Bounds from closed walks for the mass-imbalanced Hubbard model on the square lattice at n = 1

Spin-½ electrons move on an infinite two-dimensional lattice. The bond vectors, in the lattice basis, are (1,0), (0,1). Each site has four bonds.

  H = Σ_bonds [−t↑ T↑_ij − t↓ T↓_ij] + Σ_sites U d_i,

with T↑_ij = c†_i↑ c_j↑ + h.c., T↓_ij = c†_i↓ c_j↓ + h.c., n_i = n_i↑ + n_i↓ and d_i = n_i↑ n_i↓. Here t↑ = 1, t↓ = 0.4 and U = 8. There is n = 1 electron per site, with any magnetization, and e is the ground-state energy per site. What do closed walks prove about e and ⟨d⟩?

Bounds are rounded outwards (lower ones down, upper ones up). Gaps come from the printed bounds, as does the percentage after “at least”, which is rounded down.

The Langer–Mattis bound. The lattice is bipartite, so averaging over particle–hole conjugation makes every ⟨n_iσ⟩ = ½. Then b_iσ = (2n_i,−σ − 1)c_iσ has {b, b†} = 1 and ⟨{c, b†}⟩ = 0, so c and b obey Pauli's principle as two orbitals would. Since d = (c†b + b†c)/4 + n_σ/2, H is quadratic in them apart from U/4 per site, and a level ε of the spin-up hopping matrix gives the block [[ε, 10/7], [10/7, 0]] for spin up and 0.4 times that for spin down, with U shared in the ratio of the hoppings. Filling the negative levels gives
  e ≥ 2 − avg √(0.49ε² + 4),
where avg is the mean over that matrix's spectrum. The Fermi sea of the mean hopping in a staggered magnetic field ±Δ has ⟨d_i⟩ = ¼ − m_i², m_i being its staggered shift of ⟨n_i↑⟩. With |U|m² ≥ 2Δm − Δ²/|U|,
  e ≤ 2 + Δ²/8 − avg √(0.49ε² + Δ²).

The band is ε = −2 cos k₁ − 2 cos k₂. Let w count the walks of j steps to each site. Then Σw², averaged over the start, is M_2j = avg ε^2j.
  From the origin, by j:
    1: 1 on (−1,0), (0,−1), (0,1), (1,0). Σw² = 4.
    2: 4 on (0,0); 2 on (−1,−1), (−1,1), (1,−1), (1,1); 1 on (−2,0), (0,−2), (0,2), (2,0). Σw² = 36.
    3: 9 on (−1,0), (0,−1), (0,1), (1,0); 3 on (−2,−1), (−2,1), (−1,−2), (−1,2), (1,−2), (1,2), (2,−1), (2,1); 1 on (−3,0), (0,−3), (0,3), (3,0). Σw² = 400.
    4: 36 on (0,0); 24 on 4 sites; 16 on 4 sites; 6 on 4 sites; 4 on 8 sites; 1 on 4 sites. Σw² = 4900.
    5: 100 on 4 sites; 50 on 8 sites; 25 on 4 sites; 10 on 8 sites; 5 on 8 sites; 1 on 4 sites. Σw² = 63504.
    6: 400 on (0,0); 300 on 4 sites; 225 on 4 sites; 120 on 4 sites; 90 on 8 sites; 36 on 4 sites; 20 on 4 sites; 15 on 8 sites; 6 on 8 sites; 1 on 4 sites. Σw² = 853776.
So M_2 = 4, M_4 = 36, M_6 = 400, M_8 = 4900, M_10 = 63504 and M_12 = 853776.

In x = ε², the square root has negative even derivatives and positive odd ones. So Gauss's quadrature overestimates its mean, and Radau's, with an extra node at x = 0, underestimates it.
  One Gauss node, at M_2: e ≥ 2 − √(0.49 × 4 + 4) ≥ −0.4414.
  One Radau node, at M_4/M_2 = 9 with weight M_2²/M_4 = 4/9, and Δ = 3.8: 2 + 1.805 − (5/9) × 3.8 − (4/9)√(0.49 × 9 + 14.44) gives e ≤ −0.2357.
More nodes are zeros of the orthogonal polynomials P_(j+1) = εP_j − a_j P_(j−1), with a_j = 4, 5, 3.8, 409/95, 30095/7771, ≈4.1692. Numbers marked ≈ are rounded from exact fractions, which the later steps use. An equation with ≈ has rounded coefficients, and the nodes solve the exact one. Each sum is of weight × square root, and its bound is certified from unrounded values.
  Gauss, to M_6: 5x² − 64x + 76 = 0 at 1.32457 and 11.47543; 0.73643 × 2.15616 + 0.26357 × 3.10209 ≈ 2.40548, so e ≥ −0.4055.
  Radau, to M_8, Δ = 3.8: 19x² − 325x + 1025 = 0 at 4.17084 and 12.93443; 0.39903 × 3.80000 + 0.43056 × 4.06001 + 0.17041 × 4.55827 ≈ 4.04117, so e ≤ −0.2361.
  Gauss, to M_10: 409x³ − 8580x² + 42339x − 24076 = 0 at 0.65216, 6.55429 and 13.77155; 0.58063 × 2.07835 + 0.29846 × 2.68544 + 0.12091 × 3.27842 ≈ 2.40464, so e ≥ −0.4047.
  Radau, to M_12, Δ = 3.8: x³ − 25.147x² + 174.83x − 283.78 ≈ 0 at 2.33397, 8.48728 and 14.32596; 0.31625 × 3.80000 + 0.37786 × 3.94761 + 0.21649 × 4.31263 + 0.08940 × 4.63246 ≈ 4.04118, so e ≤ −0.2361.
Walks of 16, 24 or 32 steps give −0.4047 ≤ e ≤ −0.2361, in <0.1 s. By Radau's rule the lower formula is at most −0.4046.

Anderson's bound instead spreads one cell of H − μN over equivalent terms of an operator h on the sites 01 02 10 11 12 21, numbered from 1, and takes its lowest level over all particle numbers. Sites are named by position, so 10 is the site at (1,0). The best weights, at μ = 4.2, round to
  h = −0.08(T↓_12 + T↓_25)/2 − 0.41(T↓_14 + T↓_45)/2 − 0.31(T↓_34 + T↓_46)/2 − 0.11(T↑_12 + T↑_25)/2 − 1.01(T↑_14 + T↑_45)/2 − 0.88(T↑_34 + T↑_46)/2 + 1.21(d_1 + d_5)/2 + 0.08 d_2 + 0.35(d_3 + d_6)/2 + 6.36 d_4 − 0.67(n_1 + n_5)/2 − 0.07 n_2 − 0.24(n_3 + n_6)/2 − 3.22 n_4.
With 0, 1, 2, … electrons the lowest levels are about 0.00, −3.50, −3.97, −4.26, −4.42, −4.53, −4.602, −4.588, −4.54, −4.45, −4.23, −3.82, −0.40. The proved minimum gives e ≥ −4.6018 + 4.2 = −0.4018. A separate certificate, not shown, has less rounded coefficients, and its own minimum over all particle numbers gives −0.4017.
Below, U varies, and the best bounds' gap is relative to |upper bound|. Where it is lower, the upper bound is from a state with the down spins frozen on one sublattice.
U | Langer–Mattis | cluster | upper bound | gap
2 | −0.8045 | −0.9866 | −0.6798 | 18%
4 | −0.6149 | −0.7093 | −0.4310 | 43%
8 | −0.4047 | −0.4017 | −0.2361 | 70%
16 | −0.2305 | −0.1916 | −0.1213 | 58%
32 | −0.1205 | −0.0898 | −0.0619 | 45%
The cluster is better at U = 8, 16 and 32. At large U the two formulas tend to −3.92/|U| and −1.96/|U|.

At U = 8, a Hartree–Fock state in a doubled cell (local spins up to 0.47, hardly any net spin, densities that differ by up to 0.07 on equivalent sites) improves the upper bound to −0.2661, so at least 17% of the gap between the two 32-step bounds lies on the upper side. Thus −0.4017 ≤ e ≤ −0.2661. The lower bound comes from the separate certificate for the cluster. Since e is concave in U with slope ⟨d⟩, the chord to U = 16 gives ⟨d⟩ ≥ (−0.1916 + 0.2661)/8 ≥ 0.009, and that to U = 4 gives ⟨d⟩ ≤ (−0.2661 + 0.6149)/4 ≤ 0.088. Uncertified, the lower formula's slope is 0.036, and the best trial state has 0.029.